Seven quantum particles joined as a network of 13 bonds: bounds from springs

Seven distinguishable particles of mass 1 move in the one-dimensional continuum at zero total momentum. They are bonded along 14, 15, 16, 24, 25, 26, 34, 37, 45, 47, 56, 57, 67, and H = Σpᵢ²/2mᵢ + Σ_bonds v(r), with ħ = 1. Bound the ground-state energy E for v = ln r and v = r.

Bounds are rounded outwards (lower ones down, upper ones up), and the constants in their formulas in the safe direction. Percentages come from the printed numbers.

If the kinetic energy is at least Σap², with each p conjugate to its bond, then E is at least the sum of the lowest levels e(a) of ap² + v. The naive split divides each particle's 1/2m equally among its bonds. Any springs kr²/2 on the bonds give a split that wastes nothing: if their ground state has ⟨r²⟩ = (1/2)D on a bond, then a = kD²/2 and p = Σₗ⟨rₗ·r⟩pₗ/⟨r²⟩ (optimized Hall–Post). In the tables D, a and e are rounded down in turn, and sums count each bond of a row. For k = 1 the normal modes' z = ω² solve (z − 3)(z⁵ − 23z⁴ + 204z³ − 864z² + 1721z − 1253) = 0, and are 1.70, 3, 3.89, 4.70, 6.15, 6.57, so Σω = ΣD ≈ 12.22.
bonds | naive a | D | a
14, 24 | 1/6 + 1/10 = 4/15 | 0.951561 | 0.452734
15, 25 | 1/6 + 1/10 = 4/15 | 0.928262 | 0.430835
16, 26 | 1/6 + 1/8 = 7/24 | 0.972545 | 0.472921
34 | 1/4 + 1/10 = 7/20 | 1.047339 | 0.548459
37 | 1/4 + 1/8 = 3/8 | 1.065112 | 0.567231
45 | 1/10 + 1/10 = 1/5 | 0.834354 | 0.348073
47 | 1/10 + 1/8 = 9/40 | 0.875425 | 0.383184
56 | 1/10 + 1/8 = 9/40 | 0.861760 | 0.371315
57 | 1/10 + 1/8 = 9/40 | 0.888746 | 0.394934
67 | 1/8 + 1/8 = 1/4 | 0.939451 | 0.441284

For v = ln r, scaling gives e(a) ≥ −0.529838 + (ln a)/2. The best springs obey k ∝ 1/D, solved by iteration (0.05 s) and rounded.
bond | naive e | e at k = 1 | tuned k | D | a | e
14 (×2) | −1.1908 | −0.9261 | 0.85 | 1.02337 | 0.44509 | −0.9346
15 (×2) | −1.1908 | −0.9509 | 0.88 | 0.98798 | 0.42948 | −0.9525
16 (×2) | −1.1460 | −0.9043 | 0.83 | 1.05114 | 0.45853 | −0.9198
34 | −1.0548 | −0.8302 | 0.72 | 1.21056 | 0.52756 | −0.8496
37 | −1.0203 | −0.8134 | 0.7 | 1.23691 | 0.53548 | −0.8422
45 | −1.3346 | −1.0576 | 1 | 0.86967 | 0.37816 | −1.0161
47 | −1.2757 | −1.0095 | 0.93 | 0.93497 | 0.40648 | −0.9800
56 | −1.2757 | −1.0252 | 0.96 | 0.90461 | 0.39279 | −0.9971
57 | −1.2757 | −0.9944 | 0.93 | 0.93313 | 0.40489 | −0.9820
67 | −1.2230 | −0.9389 | 0.87 | 1.00344 | 0.43799 | −0.9427
Summing over bonds gives E ≥ −15.5150 (naive), −12.2318 (k = 1) and −12.2235 (tuned k). Parabolas α + 5.29 kr²/2 that touch v lie above it, so envelope theory gives Σα + (1/2)Σω ≤ −16.3459 + 5.6548 × √5.29, and E ≤ −3.3398. A Gaussian with variances sD has ⟨H⟩ ≤ 1.4137/s + 6.5 ln s − 8.1810, so E ≤ −11.5973 at s = 0.217. Write it as exp(−ρ²/4s). Any function of this hyperradius ρ sees at most −0.94247∇² + 13 ln ρ − 18.684 in 6 dimensions, the operator that reproduces those terms, so E ≤ −11.7644.
Thus −12.2235 ≤ E ≤ −11.7644. Relative to ⟨T⟩ = 6.5, the three splits fall short by 58%, 7.2% and 7.1%, and the envelope misses by 130%. Tuning the springs closes 2% of the gap left at k = 1.

For v = r, scaling gives e(a) ≥ 1.01879 a^(1/3). The best springs obey k ∝ 1/√D, solved by iteration (0.07 s) and rounded.
bond | naive e | e at k = 1 | tuned k | D | a | e
14 (×2) | 0.655 | 0.78228 | 0.93 | 0.983344 | 0.449638 | 0.78049
15 (×2) | 0.655 | 0.76946 | 0.94 | 0.955579 | 0.429171 | 0.76847
16 (×2) | 0.675 | 0.79374 | 0.92 | 1.007476 | 0.466903 | 0.79036
34 | 0.717 | 0.83393 | 0.87 | 1.112051 | 0.537945 | 0.82857
37 | 0.734 | 0.84334 | 0.87 | 1.131082 | 0.556515 | 0.83799
45 | 0.595 | 0.71665 | 1 | 0.850267 | 0.361476 | 0.72573
47 | 0.619 | 0.73998 | 0.97 | 0.900584 | 0.393359 | 0.74647
56 | 0.619 | 0.73226 | 0.98 | 0.881346 | 0.380617 | 0.73832
57 | 0.619 | 0.74746 | 0.97 | 0.907791 | 0.399680 | 0.75045
67 | 0.641 | 0.77563 | 0.94 | 0.967156 | 0.439633 | 0.77466
Summing over bonds gives E ≥ 8.514 (naive), 10.08021 (k = 1) and 10.08083 (tuned k). Parabolas α + 1.77 kr²/2 that touch v lie above it, so envelope theory gives Σα + (1/2)Σω ≤ 3.926 + 5.905 × √1.77, and E ≤ 11.783. A Gaussian with variances sD has ⟨H⟩ ≤ 1.4761/s + 10.221 √s, so E ≤ 10.135 at s = 0.437. Functions of its hyperradius see at most −0.98407∇² + 4.3495 ρ in 6 dimensions, so E ≤ 10.118.
Thus 10.08083 ≤ E ≤ 10.118. Relative to the best upper bound, the three splits fall short by 16%, 0.37% and 0.37%, and the envelope misses by 16%. Tuning the springs closes 2% of the gap left at k = 1.